Sturmian bounds for He₃H₆¹¹⁺ as an evenly spaced chain

Nuclei 1–9, of charges 2, 1, 1, 1, 2, 1, 1, 1, 2, are fixed on the z axis at 0, 0.5, 1, 1.5, 2, 2.5, 3, 3.5 and 4. An electron in ℝ³, at distances r₁, …, r₉ from them, has H = −½Δ − 2/r₁ − 1/r₂ − 1/r₃ − 1/r₄ − 2/r₅ − 1/r₆ − 1/r₇ − 1/r₈ − 2/r₉ in atomic units. We enclose its ground energy E.

Bounds are rounded outwards (lower ones down, upper ones up), and the ratios Mv/v up for E's lower bound and down for its upper one. Gaps and percentages of −E come from the printed bounds.

The point group D∞h makes the sites within {1,9}, {2,8}, {3,7} and {4,6} equivalent. The table gives the distances Rᵢⱼ, the potential of the other charges Zⱼ, and ⟨H⟩ (rounded up) in each nucleus's own 1s orbital. Distances, overlaps and matrices are shown rounded, but used unrounded.
site | to 1,9 | to 2,8 | to 3,7 | to 4,6 | to 5 | Σ Zⱼ/Rᵢⱼ | 1s energy
1 | 4 | 0.5, 3.5 | 1, 3 | 1.5, 2.5 | 2 | 6.19 | −7.58
2 | 0.5, 3.5 | 3 | 0.5, 2.5 | 1, 2 | 1.5 | 10.1 | −6.84
3 | 1, 3 | 0.5, 2.5 | 2 | 0.5, 1.5 | 1 | 10.2 | −7.31
4 | 1.5, 2.5 | 1, 2 | 0.5, 1.5 | 1 | 0.5 | 11.3 | −7.65
5 | 2 (×2) | 1.5 (×2) | 1 (×2) | 0.5 (×2) | – | 9.33 | −10.1
Site 5 gives E ≤ −10.1, and merging all 12 units of charge gives E ≥ −72.

In the inner product of −½Δ + k²/2, k/rᵢ = Σₙ Pᵢₙ/n, where Pᵢₙ projects on the n² Sturmians of shell n about site i (hydrogen orbitals, all with exponent k). So H ≥ −k²/2 exactly when K = Σ ZᵢPᵢₙ/n is at most k (Birman–Schwinger). Past shell N, replacing 1/n by 1/(N+1) raises K and gives a lower bound on E, while replacing it by 0 gives an upper bound. As Σₙ Pᵢₙ = 1, either leaves a finite matrix.

For N = 1, K ≤ 6 + ½Σ ZᵢPᵢ₁, and that sum's nonzero eigenvalues are those of Mᵢⱼ = S(Rᵢⱼ)Zⱼ, with the overlap S(R) = (1+kR)e^(−kR). For a positive v, the top one lies between the least and greatest (Mv)ᵢ/vᵢ (Collatz–Wielandt). At k = 7.1, S(0.5) = 0.131, S(1) = 0.0067 and the rest are under 0.0005. Here are M, with its columns summed over equivalent sites, and a v:
M | 1,9 | 2,8 | 3,7 | 4,6 | 5 | v | Mv/v
1 | 2.000 | 0.131 | 0.007 | <0.001 | <0.001 | 1 | 2.138
2 | 0.261 | 1.000 | 0.131 | 0.007 | 0.001 | 1 | 1.400
3 | 0.013 | 0.131 | 1.000 | 0.131 | 0.013 | 1 | 1.302
4 | 0.001 | 0.007 | 0.131 | 1.007 | 0.261 | 1 | 1.668
5 | <0.001 | 0.001 | 0.013 | 0.261 | 2 | 2 | 2.138
So K ≤ 6 + 2.138/2 ≤ 7.1, and E ≥ −25.205.
For the upper bound, K ≥ Σ ZᵢPᵢ₁. At k = 3.1, S(0.5) = 0.541, S(1) = 0.185, S(1.5) = 0.054, S(2) = 0.015, S(2.5) = 0.0038, S(3) = 0.00094 and the rest are under 0.0005. Here are M, with its columns summed over equivalent sites, and a v:
M | 1,9 | 2,8 | 3,7 | 4,6 | 5 | v | Mv/v
1 | 2.000 | 0.541 | 0.186 | 0.058 | 0.029 | 5 | 3.155
2 | 1.083 | 1.001 | 0.545 | 0.199 | 0.108 | 6 | 3.247
3 | 0.371 | 0.545 | 1.015 | 0.595 | 0.369 | 8 | 3.120
4 | 0.116 | 0.199 | 0.595 | 1.185 | 1.082 | 11 | 3.156
5 | 0.058 | 0.108 | 0.369 | 1.082 | 2 | 14 | 3.128
So K reaches 3.120 ≥ 3.1, and E ≤ −4.805.

More shells, with k tuned, give these bounds in interval arithmetic. Only functions invariant under D∞h are needed, as the ground state is positive.
N | functions | tail 12/(N+1) | lower | upper | gap/(−E) | time
1 | 5 | 6 | −24.8 | −4.8 | 185% | 20 ms
2 | 14 | 4 | −15.6 | −6.5 | 84% | 20 ms
3 | 28 | 3 | −12.8 | −7.9 | 45% | 20 ms
4 | 46 | 12/5 | −11.7 | −8.8 | 27% | 20 ms
6 | 96 | 12/7 | −10.98 | −10.15 | 7.7% | 30 ms
8 | 164 | 4/3 | −10.86 | −10.61 | 2.3% | 50 ms
12 | 354 | 12/13 | −10.807 | −10.757 | 0.46% | 0.1 s
16 | 616 | 12/17 | −10.798 | −10.779 | 0.18% | 0.3 s
20 | 950 | 4/7 | −10.7948 | −10.7853 | 0.088% | 1.0 s
From N = 12 to 20 the gap falls like N^−3.3. The upper bound passes site 5's −10.1 by N = 6. An uncertified Ritz calculation in 414 Gaussians gives −10.7912.

A cut only misprices the weight beyond it. Here, uncertified, are the N = 20 trial state's weights ⟨Pᵢₙ⟩ in percent, the Gaussians' ⟨1/rᵢ⟩ = −∂E/∂Zᵢ, and the same derivative of the N = 2 lower bound.
site | n=1 | 2 | 3 | 4 | 5 | 6 | 7 | 8 | n>8 | ⟨1/rᵢ⟩ | at N=2
1 | 0.3 | 1.2 | 4.0 | 10.2 | 19.0 | 23.3 | 17.9 | 9.6 | 14.5 | 0.530 | 1.64
2 | 1.8 | 5.3 | 13.8 | 23.1 | 24.7 | 15.3 | 6.9 | 3.3 | 5.8 | 0.731 | 1.64
3 | 8.2 | 18.5 | 29.3 | 23.6 | 11.6 | 3.9 | 1.9 | 1.0 | 2.0 | 1.11 | 1.72
4 | 30.0 | 37.1 | 22.9 | 5.5 | 2.5 | 0.7 | 0.5 | 0.2 | 0.6 | 1.76 | 2.42
5 | 60.6 | 27.9 | 8.7 | 1.3 | 1.1 | <0.1 | 0.2 | <0.1 | 0.2 | 2.36 | 4.60
So ⟨−½Δ⟩ ≈ −10.79 + 4×0.530 + 2×0.731 + 2×1.11 + 2×1.76 + 2×2.36 ≈ 3.3. Cutting only some sites from 16 shells to 2 drops the lower bound from −10.80 to −13.21 for {1,9} (22% of −E), −11.56 for {2,8} (7.0%), −11.15 for {3,7} (3.2%), −10.89 for {4,6} (0.83%) and −10.83 for {5} (0.28%).

Changing the charge of {5}, at N = 16:
charge | E
0.5 | [−8.229, −8.206]
1 | [−8.871, −8.856]
1.5 | [−9.722, −9.709]
2 | [−10.798, −10.779]
2.5 | [−12.091, −12.055]
3 | [−13.600, −13.536]
E is concave in it, with slope −⟨1/r₅⟩. So the chords from 2 to 1.5 and 2.5 prove 2.1 ≤ ⟨1/r₅⟩ ≤ 2.63.